Random springs in a harmonic hexagonal diamond lattice: the zero-point energy

Atoms of mass 1 on the infinite hexagonal diamond lattice (puckered honeycomb layers, joined by axial bonds) have one displacement x each. A site has 3 layer bonds and 1 axial bond. A bond costs ½K(x_i − x_j)², with K = 4 (layer) and 1 (axial). Independently, with probability 2/3, each layer bond has its stiffness multiplied by 4.
Bound the quantum ground-state energy per atom, e, with ħ = 1.

Bounds and ranges, including those in percent, are rounded outwards (lower ends down, upper ends up). Gaps and other percentages come from the printed bounds.

Let ξ = 1 or 4 be the factor on a layer bond's stiffness, so that ξ_k = ⟨ξᵏ⟩ = 3, 11, 43, 171. With D the force-constant matrix in mass-weighted coordinates, e = ½ tr √D per atom. This is 1.7206 to 1.7208 if every ξ = 1, and 3.3171 to 3.3176 if every ξ = 4. It is jointly concave in the ξ's and, as a trace norm, jointly convex in their square roots. By Jensen's inequality, the uniform crystal with ξ = 3 gives e ≤ 2.886, and that with ξ = 25/9 = ⟨√ξ⟩² gives e ≥ 2.780. Raising one ξ lowers D^(−1/2), and with it the slope of e in any other, so e is also concave in the probability. Two pure domains thus give e ≥ 1/3 × 1.7206 + 2/3 × 3.3171 ≥ 2.784.

At most μ₀ = 1 mode per atom can have ω > 0. The moments μ_k = tr Dᵏ per atom are sums over closed walks on the springs. Staying on one has the weight K(1/m_i + 1/m_j), and stepping to another at the same atom ±K/m. Using one layer bond j times brings a factor ξ_j:
μ₁ = 1 + 12ξ₁ = 37
μ₂ = 2 + 24ξ₁ + 96ξ₂ + 96ξ₁² = 1994
μ₃ = 4 + 72ξ₁ + 288ξ₂ + 288ξ₁² + 768ξ₃ + 2304ξ₁ξ₂ + 384ξ₁³ = 125404
μ₄ = 8 + 192ξ₁ + 960ξ₂ + 1248ξ₁² + 3072ξ₃ + 9216ξ₁ξ₂ + 1536ξ₁³ + 6144ξ₄ + 24576ξ₁ξ₃ + 13824ξ₂² + 21504ξ₁²ξ₂ = 8522600

Now 2e sums ω over the modes, and μ_k sums ω²ᵏ. By Hölder's inequality, e ≤ ½√(μ₀μ₁) ≤ 3.0414 and e ≥ ½√(μ₁³/μ₂) ≥ 2.5200. Polynomials that are nonnegative for ω ≥ 0 and have no odd power beyond ω, summed over the modes, do better:
(ω − 4)²(ω − 8)²(ω² + 24ω + 176) = ω⁶ − 192ω⁴ + 19200ω² − 110592ω + 180224 ≥ 0, so 221184e ≤ 180224μ₀ + 19200μ₁ − 192μ₂ + μ₃, or e ≤ 2.8627.
ω(ω − 5)²(ω − 9)²(241ω³ + 6748ω² + 66901ω + 246960) = 241ω⁸ − 53117ω⁶ + 4204351ω⁴ − 175695075ω² + 500094000ω ≥ 0, so 1000188000e ≥ 175695075μ₁ − 4204351μ₂ + 53117μ₃ − 241μ₄, or e ≥ 2.7238.

Such polynomials with n double roots need the moments up to μ_2n, and the best roots are Gauss nodes. The moments are exact, from an expansion in the fluctuations of ξ with the listed number of terms.
n | μ_2n/μ_(2n−1) | terms | e ≥ | e ≤ | gap/upper bound | seconds from n − 1 to n
2 | 68.0 | 80 | 2.7377 | 2.8623 | 4.4% | 0.001
3 | 73.6 | 526 | 2.7938 | 2.8402 | 1.6% | 0.003
4 | 76.8 | 3284 | 2.8124 | 2.8340 | 0.76% | 0.008
5 | 79.0 | 20169 | 2.8205 | 2.8318 | 0.40% | 0.04
6 | 80.6 | 122161 | 2.8243 | 2.8308 | 0.23% | 0.3
7 | 81.8 | 733656 | 2.8264 | 2.8303 | 0.14% | 3
In all, 2.8264 ≤ e ≤ 2.8303.

The random mixture lies 1.4% to 1.7% above two pure domains. At other probabilities, with n = 6:
probability | μ₁ | μ₂ | e ≥ | e ≤ | excess over domains
0.1 | 16.6 | 435.44 | 1.8918 | 1.8984 | 0.6% to 1.0%
0.25 | 22 | 794 | 2.1491 | 2.1571 | 1.3% to 1.8%
0.5 | 31 | 1478 | 2.5622 | 2.5696 | 1.7% to 2.1%
0.75 | 40 | 2270 | 2.9511 | 2.9571 | 1.1% to 1.4%
0.9 | 45.4 | 2797.04 | 3.1718 | 3.1770 | 0.4% to 0.7%